Two-electron density-matrix bounds for hydroxydiazene (HNNOH) with O–H2 at 2 Å, (10e, 9o)

The model geometry is planar Cs, with these bond lengths in Å: N1–N2 1.23; N2–O 1.33; N1–H1 1.02; O–H2 0.98. Angles: O–N2–N1 113°, H1–N1–N2 107°, H2–O–N2 107°. Dihedrals: O–N2–N1–H1 180°, H2–O–N2–N1 0°. From there O–H2 is set to 2 Å, the pieces moving rigidly. H is the Coulomb Hamiltonian of 10 electrons in the 9 natural orbitals of a ¹A′ CASSCF/def2-SVP solution, with 7 inner orbitals (7 a′) kept full. This finite model is defined by its integrals in double precision, and its lower bounds say nothing about the continuum.

Orbitals (Cs labels; main atomic weights):
1 (a″): π(N2–O); O 2p 85%, N2 2p 15%
2 (a′): σ(N1–H1); N1 2p 51%, H1 1s 30%
3 (a′): σ(N2–O); O 2p 54%, N2 2p 33%
4 (a″): π(N1–N2); N1 2p 56%, N2 2p 36%
5 (a′): σ(O–H2); O 2p 55%, H2 1s 42%
6 (a′): σ*(O–H2); H2 1s 55%, O 2p 38%
7 (a″): π*(N1–N2); N2 2p 49%, N1 2p 43%
8 (a′): σ*(N2–O); N2 2p 40%, O 2p 32%
9 (a′): σ*(N1–H1); H1 1s 56%, N1 2p 26%

The determinant Φ with occupations |222220000⟩ lies at −184.4538 hartree. E is H's lowest singlet eigenvalue, in millihartree (mEh) from there, and −E will be called the correlation energy. How closely does each positivity condition bound E, and what does it forbid?

Energy bounds are rounded outwards (lower ones down, upper ones up). The gaps and percentages that follow come from the printed numbers, and are rounded down where marked ≥.

⟨H⟩ is linear in the one- and two-electron density matrices (the moments), so its minimum under conditions that every state obeys is a lower bound, here certified in interval arithmetic. The minimizing moments are called the optimum. With annihilators a, occupations n = a†a and their total N, ⟨B†B⟩ ≥ 0 for any linear combination B of monomials aa (D), a†a† (Q) or a†a (G). For aaa (T1) or a†aa (T2), the three-electron terms cancel in ⟨B†B + BB†⟩ ≥ 0. The moments are spin-invariant, and obey the sum rules ⟨X(N − 10)⟩ = ⟨XS_z⟩ = 0 for X = 1 or a†a. So the 10 electrons form 15 singlet and 30 triplet pairs, and the 8 holes 10 and 18. The 918 distinct moments fill blocks of these sizes.
operators | A′ | A″
D, Q, spin 0 | 27 | 18
D, Q, spin 1 | 18 | 18
G, spin 0 | 45 | 36
G, spin 1 | 45 | 36
T1, spin 1/2 | 124 | 116
T1, spin 3/2 | 38 | 46
T2, spin 1/2 | 378 | 351
T2, spin 3/2 | 162 | 162

H couples Φ by V = 221 mEh to a function with occupations |222202000⟩ that lies Δ = 322 above it, so those two alone reach about Δ/2 − √(V² + Δ²/4) = −112. Full CI (2,688 ¹A′ functions) gives a state Ψ with the leading weights |222220000⟩ 0.746, |222202000⟩ 0.171, |222020200⟩ 0.031, |222002200⟩ 0.0082, |220220020⟩ 0.0075, |121220110⟩ 0.0062 and occupations 1.985, 1.978, 1.964, 1.912, 1.620, 0.381, 0.102, 0.037, 0.022. Ψ proves E ≤ −225.410 and is numerically exact, so a lower bound's gap to that is its own slack. Among cheaper upper bounds, CISD (123 functions) gives −195, CISDT (545 functions) gives −198 and CISDTQ (1,401 functions) gives −223.80.

In the ladder, Pauli caps each spin orbital at one electron. An eigenvalue is the least value of a condition's mean square over B with coefficients of norm 1, and the last column has those below −10⁻⁵ of the next two conditions, at each optimum.
conditions | E ≥ | gap | gap over −E | seconds | eigenvalues
D | −10024 | 9798.59 | 4347% | 0.4 | Q −4.0, G −20
D+Pauli | −7322 | 7096.59 | 3148% | 0.3 | Q −1.0, G −7.2
DQ | −2036 | 1810.59 | 803% | 0.3 | G −2.9, T1 −0.50
DG | −264.6 | 39.19 | 17% | 0.4 | Q −0.17, T1 −0.16
DQG | −247.8 | 22.39 | 9.9% | 0.5 | T1 −0.014, T2 −0.025
DQG+T1 | −235.06 | 9.65 | 4.3% | 1.3 | T2 −0.010
DQG+T2 | −226.497 | 1.087 | 0.48% | 10 | T1 −0.00016
DQG+T1+T2 | −226.482 | 1.072 | 0.48% | 14 | –

D alone lets orbital 2 [σ(N1–H1)] hold 4.71 electrons, and Pauli closes 28% of the D gap.

The D+Pauli optimum violates Q, for example on orbital 1 [π(N2–O)]. For B = a†₁↑a†₁↓, B†B = (1−n₁↑)(1−n₁↓) = 1 − n₁↑ − n₁↓ + n₁↑n₁↓ has the mean 0.002 in Ψ, but −0.752 in that optimum. In all, Q closes 74% of the D+Pauli gap. Imposing this inequality alone gives E ≥ −7225, or 1.8% of the gain from Q.

The DQ optimum violates G, for example on orbitals 1 [π(N2–O)], 2 [σ(N1–H1)] and 9 [σ*(N1–H1)]. Take B₁ = a†₉↑a₁↓ and B₂ = a†₂↑a₁↓.
rounded mean of | Ψ | DQ
B₁†B₁ = n₁↓(1−n₉↑) = n₁↓ − n₁↓n₉↑ | 0.982 | −0.119
B₂†B₂ = n₁↓(1−n₂↑) = n₁↓ − n₁↓n₂↑ | 0.011 | −0.232
B₁†B₂ = −n₁↓a†₂↑a₉↑ | 0.000 | −0.648
The last column's −0.232 for B₂ is already impossible, and the cross term makes it worse. For B = B₁ + B₂, ⟨B†B⟩ = −0.119 − 0.232 − 2×0.648 = −1.647, against 0.993 in Ψ. In all, G closes 99% of the DQ gap. Imposing this 2×2 block alone gives E ≥ −2031, or 0.3% of the gain from G. All of G on these 3 orbitals gives E ≥ −2029, or 0.4% of that gain.

The DG optimum violates Q, for example on orbitals 5 [σ(O–H2)] and 6 [σ*(O–H2)]. Take B₁ = a†₆↑a†₆↓ and B₂ = a†₅↑a†₅↓.
rounded mean of | Ψ | DG
B₁†B₁ = (1−n₆↑)(1−n₆↓) = 1 − n₆↑ − n₆↓ + n₆↑n₆↓ | 0.806 | 0.707
B₂†B₂ = (1−n₅↑)(1−n₅↓) = 1 − n₅↑ − n₅↓ + n₅↑n₅↓ | 0.187 | 0.154
B₁†B₂ = a₆↓a₆↑a†₅↑a†₅↓ = a†₅↑a†₅↓a₆↓a₆↑ | −0.387 | −0.363
In the last column the cross term's size exceeds the Cauchy–Schwarz limit √(0.707×0.154) = 0.330. For B = B₁ + 2B₂, ⟨B†B⟩ = 0.707 + 4×0.154 − 4×0.363 = −0.129, against 0.006 in Ψ. In all, Q closes 43% of the DG gap. Imposing this 2×2 block alone gives E ≥ −263.0, or 9.5% of the gain from Q. All of Q on these 2 orbitals gives E ≥ −261.7, or 17% of that gain.

The DQG optimum violates T1, for example on orbitals 3 [σ(N2–O)], 6 [σ*(O–H2)] and 8 [σ*(N2–O)]. For B = a₈↑a₆↑a₃↑ (braces are anticommutators), {B†, B} = n₃↑n₆↑n₈↑ + (1−n₃↑)(1−n₆↑)(1−n₈↑) = 1 − n₃↑ − n₆↑ − n₈↑ + n₃↑n₆↑ + n₃↑n₈↑ + n₆↑n₈↑ has the mean 0.001 in Ψ, but −0.003 in that optimum. In all, T1 closes 57% of the DQG gap. Imposing this inequality alone gains next to nothing. All of T1 on these 3 orbitals gains next to nothing.

The DQG optimum violates T2, for example on orbitals 4 [π(N1–N2)], 6 [σ*(O–H2)] and 7 [π*(N1–N2)]. For B = a†₆↓a₇↑a₄↑, {B†, B} = n₄↑(1−n₆↓)n₇↑ + (1−n₄↑)n₆↓(1−n₇↑) = n₆↓ − n₄↑n₆↓ + n₄↑n₇↑ − n₆↓n₇↑ has the mean 0.005 in Ψ, but −0.003 in that optimum. In all, T2 closes 95% of the DQG gap. Imposing this inequality alone gains next to nothing. All of T2 on these 3 orbitals gains next to nothing.

The DQG+T1 optimum violates T2, for example on orbitals 1 [π(N2–O)], 4 [π(N1–N2)] and 7 [π*(N1–N2)]. Take B₁ = a†₄↓a₇↑a₁↑, B₂ = a†₁↓a₇↑a₄↑ and B₃ = a†₁↓a₇↑a₁↑.
rounded mean of | Ψ | DQG+T1
{B₁†, B₁} = n₁↑(1−n₄↓)n₇↑ + (1−n₁↑)n₄↓(1−n₇↑) = n₄↓ − n₁↑n₄↓ + n₁↑n₇↑ − n₄↓n₇↑ | 0.0418 | 0.0431
{B₂†, B₂} = (1−n₁↓)n₄↑n₇↑ + n₁↓(1−n₄↑)(1−n₇↑) | 0.0022 | 0.0052
{B₃†, B₃} = n₁↑(1−n₁↓)n₇↑ + (1−n₁↑)n₁↓(1−n₇↑) | 0.0011 | 0.0029
{B₁†, B₂} = −[n₇↑ + (1−n₇↑)]a†₁↑a†₁↓a₄↓a₄↑ = −a†₁↑a†₁↓a₄↓a₄↑ | −0.0066 | −0.0087
{B₁†, B₃} = −[n₁↑n₇↑ − (1−n₁↑)(1−n₇↑)]a†₁↓a₄↓ = (1 − n₁↑ − n₇↑)a†₁↓a₄↓ | 0.0009 | −0.0020
{B₂†, B₃} = [(1−n₁↓)n₇↑ − n₁↓(1−n₇↑)]a†₄↑a₁↑ = −(n₁↓ − n₇↑)a†₄↑a₁↑ | −0.0002 | −0.0041
For B = B₁ + 3B₂ + 3B₃, the last column gives ⟨B†B + BB†⟩ = 0.0431 + 9×0.0052 + 9×0.0029 − 6×0.0087 − 6×0.0020 − 18×0.0041 = −0.0220, against 0.0337 in Ψ. In all, T2 closes 89% of the DQG+T1 gap. Imposing this 3×3 block alone gives E ≥ −235.02, or 0.5% of the gain from T2. All of T2 on these 3 orbitals gives E ≥ −234.97, or 1.0% of that gain.

The optima's moments, here and above, are uncertified. In this selection, n with no arrow counts both spins, and S is an orbital's spin.
rounded mean of | Ψ | DQG+T1+T2 | DQG+T1 | DQG | DQ
n₁ | 1.985 | 1.983 | 1.971 | 1.950 | 1.222
n₂ | 1.978 | 1.977 | 1.975 | 1.973 | 1.063
n₃ | 1.964 | 1.962 | 1.956 | 1.953 | 1.203
n₄ | 1.912 | 1.910 | 1.895 | 1.891 | 1.372
n₅ | 1.620 | 1.621 | 1.630 | 1.633 | 1.002
n₆ | 0.381 | 0.382 | 0.400 | 0.415 | 1.001
n₇ | 0.102 | 0.105 | 0.107 | 0.112 | 1.140
n₈ | 0.037 | 0.038 | 0.042 | 0.046 | 1.000
n₉ | 0.022 | 0.022 | 0.024 | 0.027 | 0.997
a†₆↑a†₆↓a₅↓a₅↑ | −0.387 | −0.385 | −0.375 | −0.366 | −0.001
a†₇↑a†₇↓a₄↓a₄↑ | −0.195 | −0.195 | −0.194 | −0.197 | −0.026
a†₈↑a†₈↓a₃↓a₃↑ | −0.099 | −0.100 | −0.103 | −0.106 | −0.038
S₁·S₇ | −0.007 | −0.008 | −0.010 | −0.012 | −0.024
S₃·S₈ | −0.007 | −0.007 | −0.008 | −0.009 | 0.018

So −226.482 ≤ E ≤ −225.410. CISD provably holds at least 195/247.8 ≥ 78.6% of the correlation energy by DQG, and 195/226.482 ≥ 86.0% by DQG+T1+T2.